Inversion of the cyanomethyl anion with a breathing coordinate

In the cyanomethyl anion (SMILES [CH2-]C#N), let x be the part of the nuclei's displacement that changes sign when the pyramid at the C of CH₂ inverts, and y the accompanying part that does not, in mass-weighted units of 0.466 and 0.0941 √u Å. In cm⁻¹, on the whole plane,

H = −77.6 ∂²/∂x² − 1900 ∂²/∂y² + V(x) + 782(y − x²)², V = −445.3x² + 237.9x⁴.

The surface was fitted to MP2/def2-TZVPPD energies near the valley, for |x| ≤ 1.25 (rms error 40 cm⁻¹); the rounded numbers define H. With other modes frozen and an approximate barrier, its splittings can be far from the molecule's. Bound the lowest levels that are even and odd in x, E₀ and E₁, and δ = E₁ − E₀. All claims are about this model, not about experiment.

Bounds, including intermediate ones, derived ones and any figure marked "at least", are rounded outwards (lower ones down, upper ones up). Percentages and values of δ come from the printed numbers.

The valley y = x² has minima of −208.4 at x = ±0.967. At each x, the motion in y is an oscillator with ground energy √(1900·782) ≥ 1218.933. Replacing it by that number lowers H (Brattsev and Epstein's form of the Born–Oppenheimer bound). The remaining −77.6 d²/dx² + V has certified levels above −40.392 and 87.745, so E₀ and E₁ are at least 1178.541 and 1306.678.

The same oscillator state, f(x)exp(−a(y − x²)²/2) with a = √(782/1900), gives Born and Huang's upper bounds. Its dependence on x adds 2·77.6·ax² ≤ 99.6x² to V, and the levels are at most 1226.766 and 1396.668. Holding the Gaussian at y = 0.25 instead turns V into 48.875 − 836.3x² + 1019.9x⁴, and gives 1300.143 and 1595.903.

For a convergent lower bound, set aside 0.2 of the spring as a fixed oscillator:

782(y − x²)² = 156.4(y − 0.25)² + 625.6S² − (156.4/0.8)(x² − 0.25)², S = y − 0.25 − (x² − 0.25)/0.8.

V plus the negative term is about −15318.62 + 1263.65x² + 42.4(x² − 19)². So H is two oscillators, with quanta 626.29 and 1090.2, plus squares. Bazley and Fox's S² ≥ SPS, with P the projector on products of N states in x, of one parity, and L in y, and the like for the other square, leaves a finite matrix. The upper ends are Ritz values in (N + 1) × (L + 1) states. Past 8 × 6, each row is the tightest on E₀ of three sizes tried.

N × L | E₀ | E₁ | δ | time
3 × 2 | [−10272, 1310] | [−9480, 1494] | [−10790, 11766] | 30 ms
4 × 3 | [−8671, 1276] | [−7855, 1424] | [−9131, 10095] | 30 ms
6 × 4 | [−5693, 1234] | [−5067, 1394] | [−6301, 7087] | 30 ms
8 × 6 | [−3188, 1221] | [−2561, 1378] | [−3782, 4566] | 40 ms
14 × 6 | [1209, 1221] | [1364, 1378] | [143, 169] | 50 ms
14 × 11 | [1217.40, 1217.55] | [1374.09, 1374.21] | [156.54, 156.81] | 200 ms
14 × 19 | [1217.51230, 1217.51239] | [1374.17295, 1374.17302] | [156.66056, 156.66072] | 400 ms

This passes the adiabatic lower bound at 14 × 6. Relative to the zero-point energy 1430, that bound is off by 2.7%, Born and Huang's by 0.65% and the fixed Gaussian's by 5.8%. For this model of the cyanomethyl anion, the best bounds above give 156.66056 ≤ δ ≤ 156.66072. Differences of one-sided bounds are not bounds: the valley alone gives δ ≈ 128.137 (too low), Born and Huang's state gives δ ≈ 169.902 (too high) and the fixed Gaussian gives δ ≈ 295.76 (too high). E₀ lies below the saddle's energy plus the zero-point energy in y, by at least 1.4.

Gaps and ratios use the printed bounds unless stated. Intermediate decimals and uncertified values are each rounded from full precision.